Forces and potentials from energy bounds for ¹A₁, ³B₂ and ¹B₂ in two electrons on three charges 5/4 (isosceles triangle with apex angle 120°, R = 1.25 bohr)

Two electrons move in the continuum around fixed point charges: X(1) and X(3) are each a distance R from X(2), at an angle of 120°, where R = 1.25. In atomic units Ĥ = h₁ + h₂ + 1/r₁₂, with h = −∇²/2 − (5/4)/r_X(1) − (5/4)/r_X(2) − (5/4)/r_X(3). Energies omit the Coulomb energy among the centres, 2·(25/16)/1.25 + (25/16)/2.165 ≈ 3.222. The point group is C2v, with X(1) at (0, 1.08, −0.21), X(2) at (0, 0, 0.42) and X(3) at (0, −1.08, −0.21). In each of the sectors ¹A₁ (totally symmetric), ³B₂ (transforming like y) and ¹B₂, the levels are E₀ ≤ E₁ ≤ …, with each multiplet counted once. What does an enclosure of E₀ prove about the exact state?

Bounds are rounded outwards (lower ones and ρ down, upper ones up), and the factor 2λ + 2c − s is rounded up. Relative widths come from the printed numbers.

Certified lower bounds on the levels of h include −2.8179 (1a₁), −1.9530 (1b₂), −1.4603 (2a₁), −1.1021 (3a₁), −0.8126 (2b₂) and −0.7793 (3b₂). Their sums bound the levels of Ĥ, as the repulsion is positive. Bazley's projection, 1/r₁₂ ≥ (Q r₁₂ Q)⁻¹ with Q spanned by the pairs of 43 orbitals, restores part of it:

sector | some low configurations without repulsion | Bazley's E₀ ≥ | Bazley's E₁ ≥
¹A₁ | (1a₁)² −5.6358, 1a₁ 2a₁ −4.2782, 1a₁ 3a₁ −3.9200 | −4.8233 | −3.6428
³B₂ | 1a₁ 1b₂ −4.7709, 1a₁ 2b₂ −3.6305, 1a₁ 3b₂ −3.5972 | −4.2398 | −3.3055
¹B₂ | 1a₁ 1b₂ −4.7709, 1a₁ 2b₂ −3.6305, 1a₁ 3b₂ −3.5972 | −3.9895 | −3.2899

A normalized ψ of K correlated Gaussians has λ = ⟨Ĥ⟩ and r = (Ĥ − λ)ψ. Even with half its kinetic energy, h is certified to stay above −3.8. So with T the electrons' kinetic energy and any s > 0, Ĥ + c ≥ (T + s)/2 for c = 7.6 + s/2. Given ρ ≤ E₁ and μ ≥ ⟨r|(Ĥ + c)⁻¹|r⟩, the weighted Temple inequality bounds λ − E₀ by ε = μ(ρ + c)/(ρ − λ). Where Bazley's bound on E₀ is closer, ε is the distance to that. The part χ of ψ orthogonal to the exact state lies above ρ and has ⟨χ|Ĥ − E₀|χ⟩ ≤ ε, so ‖χ‖² ≤ b = ε/(ρ − λ) and ⟨χ|T|χ⟩ ≤ τ = 2ε + (2λ + 2c − s)b. By hydrogen's inequality ⟨χ|1/r|χ⟩ ≤ ‖χ‖‖∇χ‖, its 1/r₁₂ is at most √(bτ), and its Σ1/r over both electrons twice that. For an operator A ≥ 0, √⟨A⟩ obeys the triangle inequality, so the exact mean lies between the two values (√⟨ψ|A|ψ⟩ ± √⟨χ|A|χ⟩)², once the larger is divided by 1 − b. Each step is rounded outwards, with μ covering the rounding of λ, and each ± has one more unit in its last digit for the rounding of the root before it.

¹A₁ has ρ = −3.643, s = 2 and c = 8.6. Some smaller bases give:

K | λ | μ | ε | b | τ | √(T in ψ) ± √τ | exact T
32 | −4.79047 | 0.000721 | 0.00312 | 0.00272 | 0.0216 | 1.429 ± 0.148 | [1.64, 2.50]
64 | −4.790732 | 8.48×10⁻⁵ | 0.000367 | 0.000320 | 0.00254 | 1.4288 ± 0.0505 | [1.89, 2.19]
128 | −4.7907598 | 9.15×10⁻⁶ | 0.0000396 | 3.46×10⁻⁵ | 0.000274 | 1.4288 ± 0.0167 | [1.994, 2.090]

At K = 256 (85 s), λ = −4.79076273 and μ = 1.10×10⁻⁶. Rounding up, ε = 0.00000476, b = 0.00000476/1.14776273 = 4.15×10⁻⁶, τ = 2·0.00000476 + 5.62·4.15×10⁻⁶ = 3.29×10⁻⁵ and √(bτ) = 1.17×10⁻⁵.

A | mean in ψ | its root ± √(bound in χ) | exact mean | relative width
T | 2.041454 | 1.42879 ± 0.00575 | [2.025, 2.058] | 1.6%
1/r₁₂ | 0.754782 | 0.86878 ± 0.00344 | [0.748, 0.761] | 1.7%
Σ1/r_X(1) | 1.818583 | 1.34855 ± 0.00485 | [1.805, 1.832] | 1.5%
Σ1/r_X(2) | 2.432433 | 1.55963 ± 0.00485 | [2.417, 2.448] | 1.3%

³B₂ has ρ = −3.306, s = 2 and c = 8.6. Some smaller bases give:

K | λ | μ | ε | b | τ | √(T in ψ) ± √τ | exact T
32 | −4.23083 | 0.000642 | 0.00368 | 0.00398 | 0.0342 | 1.581 ± 0.186 | [1.9, 3.2]
64 | −4.231075 | 6.42×10⁻⁵ | 0.000368 | 0.000398 | 0.00342 | 1.5813 ± 0.0586 | [2.31, 2.70]
128 | −4.2310985 | 6.89×10⁻⁶ | 0.0000395 | 4.27×10⁻⁵ | 0.000367 | 1.5814 ± 0.0193 | [2.44, 2.57]

At K = 256 (83 s), λ = −4.23110055 and μ = 1.34×10⁻⁶. Rounding up, ε = 0.00000767, b = 0.00000767/0.92510055 = 8.30×10⁻⁶, τ = 2·0.00000767 + 6.74·8.30×10⁻⁶ = 7.13×10⁻⁵ and √(bτ) = 2.44×10⁻⁵.

A | mean in ψ | its root ± √(bound in χ) | exact mean | relative width
T | 2.500668 | 1.58135 ± 0.00846 | [2.473, 2.528] | 2.2%
1/r₁₂ | 0.513933 | 0.71689 ± 0.00495 | [0.506, 0.522] | 3.1%
Σ1/r_X(1) | 1.910131 | 1.38207 ± 0.00700 | [1.890, 1.930] | 2.1%
Σ1/r_X(2) | 1.976299 | 1.40581 ± 0.00700 | [1.956, 1.997] | 2.1%

¹B₂ has ρ = −3.29, s = 2 and c = 8.6. Some smaller bases give:

K | λ | μ | ε | b | τ | √(T in ψ) ± √τ | exact T
32 | −3.95327 | 0.00117 | 0.00937 | 0.0142 | 0.123 | 1.519 ± 0.352 | [1.3, 3.6]
64 | −3.95368 | 0.000135 | 0.00109 | 0.00165 | 0.0143 | 1.519 ± 0.121 | [1.95, 2.70]
128 | −3.953731 | 1.37×10⁻⁵ | 0.000110 | 0.000166 | 0.00144 | 1.5187 ± 0.0381 | [2.19, 2.43]

At K = 256 (85 s), λ = −3.9537356 and μ = 2.03×10⁻⁶. Rounding up, ε = 0.0000163, b = 0.0000163/0.6637356 = 2.46×10⁻⁵, τ = 2·0.0000163 + 7.30·2.46×10⁻⁵ = 0.000213 and √(bτ) = 7.24×10⁻⁵.

A | mean in ψ | its root ± √(bound in χ) | exact mean | relative width
T | 2.30650 | 1.5187 ± 0.0147 | [2.262, 2.352] | 3.9%
1/r₁₂ | 0.714310 | 0.84517 ± 0.00852 | [0.699, 0.729] | 4.2%
Σ1/r_X(1) | 1.76051 | 1.3268 ± 0.0122 | [1.728, 1.793] | 3.7%
Σ1/r_X(2) | 2.05862 | 1.4348 ± 0.0122 | [2.023, 2.094] | 3.4%

The total energy E is E₀ ∈ [λ − ε, λ] plus the centres' own [3.2216, 3.2217]. The virial theorem gives the force on a uniform stretch, −R dE/dR = E + ⟨T⟩:

state | E | E + ⟨T⟩ | dE/dR | the frame tends to
¹A₁ | [−1.5692, −1.5690] | [0.4558, 0.4890] | [−0.392, −0.364] | expand
³B₂ | [−1.0096, −1.0094] | [1.4634, 1.5186] | [−1.215, −1.170] | expand
¹B₂ | [−0.7322, −0.7320] | [1.5298, 1.6200] | [−1.296, −1.223] | expand

The exact means are ordered as follows.
T: ¹A₁ < ¹B₂ < ³B₂
1/r₁₂: ³B₂ < ¹B₂ < ¹A₁
Σ1/r_X(1): ¹B₂ < ¹A₁ < ³B₂
Σ1/r_X(2): ³B₂ < ¹B₂ < ¹A₁